Ranking eight arrangements of BHe₂⁷⁺ at R = 0.8 bohr

Two electrons (three for doublets and quartets) move in the continuum around fixed charges Z = 5, 2 and 2. In atomic units Ĥ is the sum of h = −∇²/2 − ΣZ/r for each electron and the Coulomb energies among the electrons and among the centres. With R = 0.8, the shapes are:
(a) He(1), B and He(2) lie on a line in that order, with spacing R (D∞h)
(b) B, He(1) and He(2) lie on a line in that order, with spacing R (C∞v)
(c) He(1), He(2) and B lie on a line in that order, with spacings R and 3R/2 (C∞v)
(d) He(1), B and He(2) lie on a line in that order, with spacings R and 3R/2 (C∞v)
(e) B, He(1) and He(2) lie on a line in that order, with spacings R and 3R/2 (C∞v)
(f) He(1), He(2) and B lie on a line in that order, with spacings R and 2R (C∞v)
(g) He(1), B and He(2) lie on a line in that order, with spacings R and 2R (C∞v)
(h) B, He(1) and He(2) lie on a line in that order, with spacings R and 2R (C∞v)
How are their lowest singlets, triplets, doublets and quartets ordered?

Bounds are rounded outwards (lower ones down, upper ones up). Widths come from the printed bounds.

Each shape's own Coulomb energy, and certified bounds on its lowest one-electron levels, are:

shape | centres' energy | lower bounds on the levels of h
(a) | 2·10/0.8 + 4/1.6 = 27.5 | 1σg −17.521, 1σu −9.006, 2σg −7.767
(b) | 4/0.8 + 10/0.8 + 10/1.6 = 23.75 | 1σ −16.328, 2σ −9.440, 1π −6.414
(c) | 4/0.8 + 10/1.2 + 10/2 ≈ 18.333 | 1σ −15.184, 2σ −8.422, 3σ −6.058
(d) | 10/0.8 + 10/1.2 + 4/2 ≈ 22.833 | 1σ −16.692, 2σ −8.285, 3σ −7.227
(e) | 10/0.8 + 4/1.2 + 10/2 ≈ 20.833 | 1σ −16.067, 2σ −8.627, 1π −6.140
(f) | 4/0.8 + 10/1.6 + 10/2.4 ≈ 15.417 | 1σ −14.590, 2σ −7.608, 3σ −5.774
(g) | 10/0.8 + 10/1.6 + 4/2.4 ≈ 20.417 | 1σ −16.281, 2σ −7.983, 3σ −6.484
(h) | 10/0.8 + 4/1.6 + 10/2.4 ≈ 19.167 | 1σ −15.890, 2σ −8.228, 1π −5.956

The electrons' repulsion is positive, so filling those levels gives a lower bound, called bare. Bazley's bound restores part of the repulsion, by the Cauchy–Schwarz inequality 1/r₁₂ ≥ (Q r₁₂ Q)⁻¹ on a set Q of orbital pairs. Correlated Gaussians give the upper bound. If that lies below Bazley's bound ρ on the next level of the same symmetry (or a later one, if several are treated together), their residual, weighted by the inverse kinetic energy, gives a third lower bound (Temple and Lehmann). The lowest singlet has no node and so is totally symmetric, while for other spins the lower bounds are taken over every symmetry and Gaussians are tried in the likeliest. The leading configurations' weights are uncertified. Energies below include the centres' own, unrounded. Each enclosure's width is divided by the difference between the table's highest and lowest upper bounds, and braces group overlapping enclosures.

singlet | lowest found | bare | Bazley | best enclosure | width
(a) | ¹Σg⁺ (1σg)² 98% | −7.542 | −4.841 | [−4.5804239, −4.5803971] | 0.00043%
(b) | ¹Σ⁺ (1σ)² 98% | −8.906 | −6.273 | [−5.9800544, −5.9800350] | 0.00031%
(c) | ¹Σ⁺ (1σ)² 98% | −12.035 | −9.387 | [−9.0769656, −9.0769158] | 0.00080%
(d) | ¹Σ⁺ (1σ)² 98% | −10.551 | −7.833 | [−7.5864364, −7.5864232] | 0.00021%
(e) | ¹Σ⁺ (1σ)² 98% | −11.301 | −8.646 | [−8.3597509, −8.3596813] | 0.0011%
(f) | ¹Σ⁺ (1σ)² 98% | −13.764 | −11.092 | [−10.7952575, −10.7952361] | 0.00034%
(g) | ¹Σ⁺ (1σ)² 98% | −12.146 | −9.439 | [−9.1885654, −9.1884950] | 0.0011%
(h) | ¹Σ⁺ (1σ)² 98% | −12.614 | −9.952 | [−9.6766566, −9.6766012] | 0.00089%

So (f) < (h) < (g) < (c) < (e) < (d) < (b) < (a), with (f) the lowest of these by at least 1.1185795. Of 28 comparisons with the upper bounds, the bare bounds settle 11, Bazley's 27 and the best 28. Without the centres' energy the order is (a) < (d) < (b) < (g) < (e) < (h) < (c) < (f).

triplet | lowest found | bare | Bazley | best enclosure | width
(a) | ³Σu⁺ 1σg 1σu over 99% | 0.973 | 2.217 | [2.2515114, 2.2515403] | 0.00034%
(b) | ³Σ⁺ 1σ 2σ 99% | −2.018 | −0.962 | [−0.929539, −0.929362] | 0.0021%
(c) | ³Σ⁺ 1σ 2σ 99% | −5.273 | −4.481 | [−4.465455, −4.465270] | 0.0022%
(d) | ³Σ⁺ 1σ 2σ 99% | −2.144 | −0.937 | [−0.91442, −0.91304] | 0.016%
(e) | ³Σ⁺ 1σ 2σ 98% | −3.861 | −2.742 | [−2.718967, −2.718674] | 0.0035%
(f) | ³Σ⁺ 1σ 2σ 99% | −6.782 | −6.189 | [−6.181269, −6.181091] | 0.0021%
(g) | ³Σ⁺ 1σ 2σ over 99% | −3.848 | −2.641 | [−2.621410, −2.620825] | 0.0069%
(h) | ³Σ⁺ 1σ 2σ 99% | −4.952 | −3.797 | [−3.778655, −3.778375] | 0.0033%

So (f) < (c) < (h) < (e) < (g) < (b) < (d) < (a), with (f) the lowest of these by at least 1.715636. Of 28 comparisons with the upper bounds, the bare bounds settle 23, Bazley's 27 and the best 28. Without the centres' energy the order is (a) < (b) < (d) < (e) < (g) < (h) < (c) < (f).

doublet | lowest found | bare | Bazley | best enclosure | width
(a) | ²Σu⁺ | −16.548 | −11.340 | [−11.01615, −11.01222] | 0.063%
(b) | ²Σ⁺ | −18.346 | −13.584 | [−13.2408, −13.2252] | 0.25%
(e) | ²Σ⁺ | −19.928 | −15.031 | [−14.7264, −14.6963] | 0.48%
(f) | ²Σ⁺ | −21.372 | −17.538 | [−17.23933, −17.23324] | 0.098%

No doublet was sought for (c), (d), (g) or (h). For the others (f) < (e) < (b) < (a), with (f) the lowest of these by at least 2.50684. Of 6 comparisons with the upper bounds, the bare bounds settle 1, Bazley's 6 and the best 6. Without the centres' energy the order is (a) < (b) < (e) < (f).

quartet | lowest found | bare | Bazley | best enclosure | width
(a) | ⁴Σu⁺ | −6.794 | −3.707 | [−3.65303, −3.64912] | 0.058%
(b) | ⁴Σ⁺ | −8.432 | −5.505 | [−5.505, −5.414] | 1.4%
(e) | ⁴Σ⁺ | −10.001 | −7.290 | [−7.290, −7.2327] | 0.85%
(f) | ⁴Σ⁺ | −12.556 | −10.409 | [−10.409, −10.3704] | 0.57%

No quartet was sought for (c), (d), (g) or (h). For the others (f) < (e) < (b) < (a), with (f) the lowest of these by at least 3.0804. Of 6 comparisons with the upper bounds, the bare bounds settle 4, Bazley's 6 and the best 6. Without the centres' energy the order is (a) < (b) < (e) < (f).